Testing 13 moments of five fermion modes

The c are fermion operators, and n = c†c. Does any state have these means?
  (a) ⟨n₂⟩ = 0.54, ⟨n₄⟩ = 0.78, ⟨n₁n₂⟩ = 0.5, ⟨n₁n₄⟩ = 0.58, ⟨n₂n₃⟩ = 0.04, ⟨n₄n₅⟩ = 0.26, ⟨c†₂c₄⟩ = 0.06, ⟨n₁c†₂c₄⟩ = 0.12, ⟨n₂c†₁c₃⟩ = −0.14, ⟨n₄c†₁c₅⟩ = 0.28, ⟨c†₁c†₂c₄c₃⟩ = 0.18, ⟨c†₁c†₄c₅c₂⟩ = 0.06, ⟨c†₂c†₅c₄c₃⟩ = −0.02
  (b) ⟨n₂⟩ = 0.22, ⟨n₄⟩ = 0.56, ⟨n₁n₂⟩ = 0, ⟨n₁n₄⟩ = 0.18, ⟨n₂n₃⟩ = 0.02, ⟨n₄n₅⟩ = 0.02, ⟨c†₂c₄⟩ = −0.08, ⟨n₁c†₂c₄⟩ = 0, ⟨n₂c†₁c₃⟩ = 0, ⟨n₄c†₁c₅⟩ = −0.06, ⟨c†₁c†₂c₄c₃⟩ = 0, ⟨c†₁c†₄c₅c₂⟩ = −0.06, ⟨c†₂c†₅c₄c₃⟩ = −0.06
  (c) ⟨n₂⟩ = 0.28, ⟨n₄⟩ = 0.54, ⟨n₁n₂⟩ = 0.08, ⟨n₁n₄⟩ = 0.02, ⟨n₂n₃⟩ = 0.1, ⟨n₄n₅⟩ = 0.12, ⟨c†₂c₄⟩ = −0.04, ⟨n₁c†₂c₄⟩ = 0.14, ⟨n₂c†₁c₃⟩ = 0, ⟨n₄c†₁c₅⟩ = −0.18, ⟨c†₁c†₂c₄c₃⟩ = 0.06, ⟨c†₁c†₄c₅c₂⟩ = 0.18, ⟨c†₂c†₅c₄c₃⟩ = −0.08
  (d) ⟨n₂⟩ = 0.2, ⟨n₄⟩ = 1, ⟨n₁n₂⟩ = 0.05, ⟨n₁n₄⟩ = 0.05, ⟨n₂n₃⟩ = 0, ⟨n₄n₅⟩ = 0, ⟨c†₂c₄⟩ = 0.05, ⟨n₁c†₂c₄⟩ = 0.05, ⟨n₂c†₁c₃⟩ = 0.1, ⟨n₄c†₁c₅⟩ = −0.1, ⟨c†₁c†₂c₄c₃⟩ = −0.1, ⟨c†₁c†₄c₅c₂⟩ = 0.3, ⟨c†₂c†₅c₄c₃⟩ = 0.1

(a) For A = x₁·c†₁c₂ + x₂·c†₁c₄ + x₃·c†₃c₂ + x₄·c†₅c₄ with real x, every state has ⟨A†A⟩ = xᵀMx ≥ 0 (the G condition). Here Mᵢⱼ is the real part of ⟨Oᵢ†Oⱼ⟩, for the operators O in A. The given means are real, so the adjoint of each operator has the same mean:
  M₁₁ = ⟨n₂⟩ − ⟨n₁n₂⟩; M₁₂ = ⟨c†₂c₄⟩ − ⟨n₁c†₂c₄⟩; M₁₃ = −⟨n₂c†₁c₃⟩; M₁₄ = ⟨c†₁c†₄c₅c₂⟩
  M₂₂ = ⟨n₄⟩ − ⟨n₁n₄⟩; M₂₃ = −⟨c†₁c†₂c₄c₃⟩; M₂₄ = −⟨n₄c†₁c₅⟩
  M₃₃ = ⟨n₂⟩ − ⟨n₂n₃⟩; M₃₄ = ⟨c†₂c†₅c₄c₃⟩
  M₄₄ = ⟨n₄⟩ − ⟨n₄n₅⟩
With the given numbers, M = [[0.04, −0.06, 0.14, 0.06], [−0.06, 0.2, −0.18, −0.28], [0.14, −0.18, 0.5, −0.02], [0.06, −0.28, −0.02, 0.52]]. No principal 2 × 2 minor is negative. Completing squares,
  50xᵀMx = (1/2)(2x₁ − 3x₂ + 7x₃ + 3x₄)² + (1/2)(3x₂ + x₃ − 23x₄)² + (x₂ + 25x₄)² − 868x₄².

The squared forms are independent, so a negative coefficient makes xᵀMx negative for some x, and no state has these means. For example, A = c†₁c₂ − 2c†₁c₄ − c†₃c₂ − c†₅c₄ demands 2⟨n₂⟩ + 5⟨n₄⟩ − 4⟨c†₂c₄⟩ − ⟨n₁n₂⟩ − 4⟨n₁n₄⟩ − ⟨n₂n₃⟩ − ⟨n₄n₅⟩ + 4⟨n₁c†₂c₄⟩ + 2⟨n₂c†₁c₃⟩ − 4⟨n₄c†₁c₅⟩ − 4⟨c†₁c†₂c₄c₃⟩ − 2⟨c†₁c†₄c₅c₂⟩ + 2⟨c†₂c†₅c₄c₃⟩ ≥ 0, but 2·0.54 + 5·0.78 − 4·0.06 − 0.5 − 4·0.58 − 0.04 − 0.26 + 4·0.12 + 2·(−0.14) − 4·0.28 − 4·0.18 − 2·0.06 + 2·(−0.02) = −0.18.

(b) With the given numbers, M = [[0.22, −0.08, 0, −0.06], [−0.08, 0.38, 0, 0.06], [0, 0, 0.2, −0.06], [−0.06, 0.06, −0.06, 0.54]]. Completing squares,
  50xᵀMx = (1/10)(10x₃ − 3x₄)² + (1/11)(11x₁ − 4x₂ − 3x₄)² + (1/2123)(193x₂ + 21x₄)² + (48393/1930)x₄².

No square has a negative coefficient, which proves nothing by itself. But the means are those of 4|10100⟩ + 3|10010⟩ − 2|10001⟩ + |01100⟩ + 3|01010⟩ − |01001⟩ + 3|00110⟩ + |00011⟩ (created in the order of the modes), of squared norm 50.

(c) With the given numbers, M = [[0.2, −0.18, 0, 0.18], [−0.18, 0.52, −0.06, 0.18], [0, −0.06, 0.18, −0.08], [0.18, 0.18, −0.08, 0.42]]. Completing squares,
  50xᵀMx = (1/9)(−3x₂ + 9x₃ − 4x₄)² + (1/10)(10x₁ − 9x₂ + 9x₄)² + (11/8190)(129x₂ + 91x₄)² − (496/91)x₂².

No state has these means: A = 2c†₁c₂ + c†₁c₄ − c†₅c₄ demands 4⟨n₂⟩ + 2⟨n₄⟩ + 4⟨c†₂c₄⟩ − 4⟨n₁n₂⟩ − ⟨n₁n₄⟩ − ⟨n₄n₅⟩ − 4⟨n₁c†₂c₄⟩ + 2⟨n₄c†₁c₅⟩ − 4⟨c†₁c†₄c₅c₂⟩ ≥ 0, but 4·0.28 + 2·0.54 + 4·(−0.04) − 4·0.08 − 0.02 − 0.12 − 4·0.14 + 2·(−0.18) − 4·0.18 = −0.06.

(d) With the given numbers, M = [[0.15, 0, −0.1, 0.3], [0, 0.95, 0.1, 0.1], [−0.1, 0.1, 0.2, 0.1], [0.3, 0.1, 0.1, 1]]. Completing squares,
  20xᵀMx = (1/3)(3x₁ − 2x₃ + 6x₄)² + (1/6)(3x₂ + 4x₃ + 9x₄)² + (5/14)(7x₂ − x₄)² − (41/7)x₄².

No state has these means: A = 3c†₁c₂ + 2c†₃c₂ − c†₅c₄ demands 13⟨n₂⟩ + ⟨n₄⟩ − 9⟨n₁n₂⟩ − 4⟨n₂n₃⟩ − ⟨n₄n₅⟩ − 12⟨n₂c†₁c₃⟩ − 6⟨c†₁c†₄c₅c₂⟩ − 4⟨c†₂c†₅c₄c₃⟩ ≥ 0, but 13·0.2 + 1 − 9·0.05 − 12·0.1 − 6·0.3 − 4·0.1 = −0.25.